A ferromagnet with one antiferromagnetic bond on a graph of seven sites and nine bonds

For spins ½, Dᵢⱼ = 1/4 − Sᵢ·Sⱼ projects a pair on its singlet. Up to which K is the polarized state, of energy 0, a ground state?
  (a) H = D₁₂ + D₁₃ + D₂₅ + D₃₆ + D₃₇ + D₄₅ + D₄₆ + D₅₇ − K·D₂₄
  (b) H = D₁₃ + D₂₄ + D₂₅ + D₃₆ + D₃₇ + D₄₅ + D₄₆ + D₅₇ − K·D₁₂
  (c) H = 4D₁₂ + 3D₁₃ + 4D₂₄ + 4D₂₅ + 4D₃₆ + 4D₃₇ + 4D₄₅ + 3D₅₇ − K·D₄₆
  (d) H = 3D₁₂ + D₁₃ + D₂₄ + D₂₅ + 3D₃₆ + 3D₃₇ + D₄₆ + D₅₇ − K·D₄₅

Bounds are rounded outwards (lower ones down, upper ones up).

(a) By the octopus inequality of Caputo, Liggett and Richthammer, a star of positive couplings obeys Σᵢ JᵢDₖᵢ ≥ Σ JᵢJⱼDᵢⱼ/ΣJ, summed over the pairs of its ends, just as a star of conductances equals a mesh. Remove sites 1, 6, 7, 3 and 5 in turn:
  D₁₂ + D₁₃ ≥ (1/2)D₂₃
  D₃₆ + D₄₆ ≥ (1/2)D₃₄
  D₃₇ + D₅₇ ≥ (1/2)D₃₅
  (1/2)D₂₃ + (1/2)D₃₄ + (1/2)D₃₅ ≥ (1/6)D₂₄ + (1/6)D₂₅ + (1/6)D₄₅, making (7/6)D₂₅ and (7/6)D₄₅
  (7/6)D₂₅ + (7/6)D₄₅ ≥ (7/12)D₂₄, making (3/4)D₂₄
So H ≥ (3/4 − K)D₂₄, whatever the number of flipped spins.

One flipped spin with amplitudes cᵢ has 2⟨ψ|Dᵢⱼ|ψ⟩ = (cᵢ − cⱼ)². Take the network's voltages, in reverse order: c₂ = 4, c₄ = 0,
  c₅ = (c₂ + c₄)/2 = 2
  c₃ = (c₂ + c₄ + c₅)/3 = 2
  c₇ = (c₃ + c₅)/2 = 2
  c₆ = (c₃ + c₄)/2 = 1
  c₁ = (c₂ + c₃)/2 = 3
Then 2⟨ψ|H|ψ⟩ = 1² + 1² + 2² + 1² + 2² + 1² − 4²K = 12 − 16K. The threshold is exactly K = 3/4 = 0.75.

Subtracting the mean of c leaves this unchanged, and makes the squared norm 38 − 14²/7 = 10. At K = 1, then, the ground-state energy is at least 3/4 − 1 = −1/4 = −0.25 and at most (12 − 16)/(2·10) = −1/5 = −0.2. Numerically (uncertified) it is −0.207.

(b) Remove sites 6, 7, 3, 4 and 5 in turn:
  D₃₆ + D₄₆ ≥ (1/2)D₃₄
  D₃₇ + D₅₇ ≥ (1/2)D₃₅
  D₁₃ + (1/2)D₃₄ + (1/2)D₃₅ ≥ (1/4)D₁₄ + (1/4)D₁₅ + (1/8)D₄₅, making (9/8)D₄₅
  (1/4)D₁₄ + D₂₄ + (9/8)D₄₅ ≥ (2/19)D₁₂ + (9/76)D₁₅ + (9/19)D₂₅, making (7/19)D₁₅ and (28/19)D₂₅
  (7/19)D₁₅ + (28/19)D₂₅ ≥ (28/95)D₁₂, making (2/5)D₁₂
So H ≥ (2/5 − K)D₁₂.

The voltages are c₁ = 5, c₂ = 0,
  c₅ = (4c₂ + c₁)/5 = 1
  c₄ = (8c₂ + 9c₅ + 2c₁)/19 = 1
  c₃ = (2c₁ + c₄ + c₅)/4 = 3
  c₇ = (c₃ + c₅)/2 = 2
  c₆ = (c₃ + c₄)/2 = 2
Then 2⟨ψ|H|ψ⟩ = 2² + 1² + 1² + 1² + 1² + 1² + 1² − 5²K = 10 − 25K. The threshold is exactly K = 2/5 = 0.4.

The squared norm becomes 44 − 14²/7 = 16. At K = 1, then, the ground-state energy is at least 2/5 − 1 = −3/5 = −0.6 and at most (10 − 25)/(2·16) = −15/32 ≤ −0.4687. Numerically it is −0.500.

(c) Remove sites 1, 7, 2, 5 and 3 in turn:
  4D₁₂ + 3D₁₃ ≥ (12/7)D₂₃
  4D₃₇ + 3D₅₇ ≥ (12/7)D₃₅
  (12/7)D₂₃ + 4D₂₄ + 4D₂₅ ≥ (12/17)D₃₄ + (12/17)D₃₅ + (28/17)D₄₅, making (288/119)D₃₅ and (96/17)D₄₅
  (288/119)D₃₅ + (96/17)D₄₅ ≥ (144/85)D₃₄, making (12/5)D₃₄
  (12/5)D₃₄ + 4D₃₆ ≥ (3/2)D₄₆
So H ≥ (3/2 − K)D₄₆.

The voltages are c₄ = 16, c₆ = 0,
  c₃ = (5c₆ + 3c₄)/8 = 6
  c₅ = (7c₄ + 3c₃)/10 = 13
  c₂ = (7c₄ + 7c₅ + 3c₃)/17 = 13
  c₇ = (4c₃ + 3c₅)/7 = 9
  c₁ = (4c₂ + 3c₃)/7 = 10
Then 2⟨ψ|H|ψ⟩ = 4·3² + 3·4² + 4·3² + 4·6² + 4·3² + 4·3² + 3·4² − 16²K = 384 − 256K. The threshold is exactly K = 3/2 = 1.5.

The squared norm becomes 811 − 67²/7 = 1188/7. At K = 2, then, the ground-state energy is at least 3/2 − 2 = −1/2 = −0.5 and at most (384 − 512)/(2·(1188/7)) = −112/297 ≤ −0.3771. Numerically it is −0.385.

(d) Remove sites 1, 6, 7, 2 and 3 in turn:
  3D₁₂ + D₁₃ ≥ (3/4)D₂₃
  3D₃₆ + D₄₆ ≥ (3/4)D₃₄
  3D₃₇ + D₅₇ ≥ (3/4)D₃₅
  (3/4)D₂₃ + D₂₄ + D₂₅ ≥ (3/11)D₃₄ + (3/11)D₃₅ + (4/11)D₄₅, making (45/44)D₃₄ and (45/44)D₃₅
  (45/44)D₃₄ + (45/44)D₃₅ ≥ (45/88)D₄₅, making (7/8)D₄₅
So H ≥ (7/8 − K)D₄₅.

The voltages are c₄ = 8, c₅ = 0,
  c₃ = (c₄ + c₅)/2 = 4
  c₂ = (4c₄ + 4c₅ + 3c₃)/11 = 4
  c₇ = (3c₃ + c₅)/4 = 3
  c₆ = (3c₃ + c₄)/4 = 5
  c₁ = (3c₂ + c₃)/4 = 4
Then 2⟨ψ|H|ψ⟩ = 4² + 4² + 3·1² + 3·1² + 3² + 3² − 8²K = 56 − 64K. The threshold is exactly K = 7/8 = 0.875.

The squared norm becomes 146 − 28²/7 = 34. At K = 1, then, the ground-state energy is at least 7/8 − 1 = −1/8 = −0.125 and at most (56 − 64)/(2·34) = −2/17 ≤ −0.1176. Numerically it is −0.118.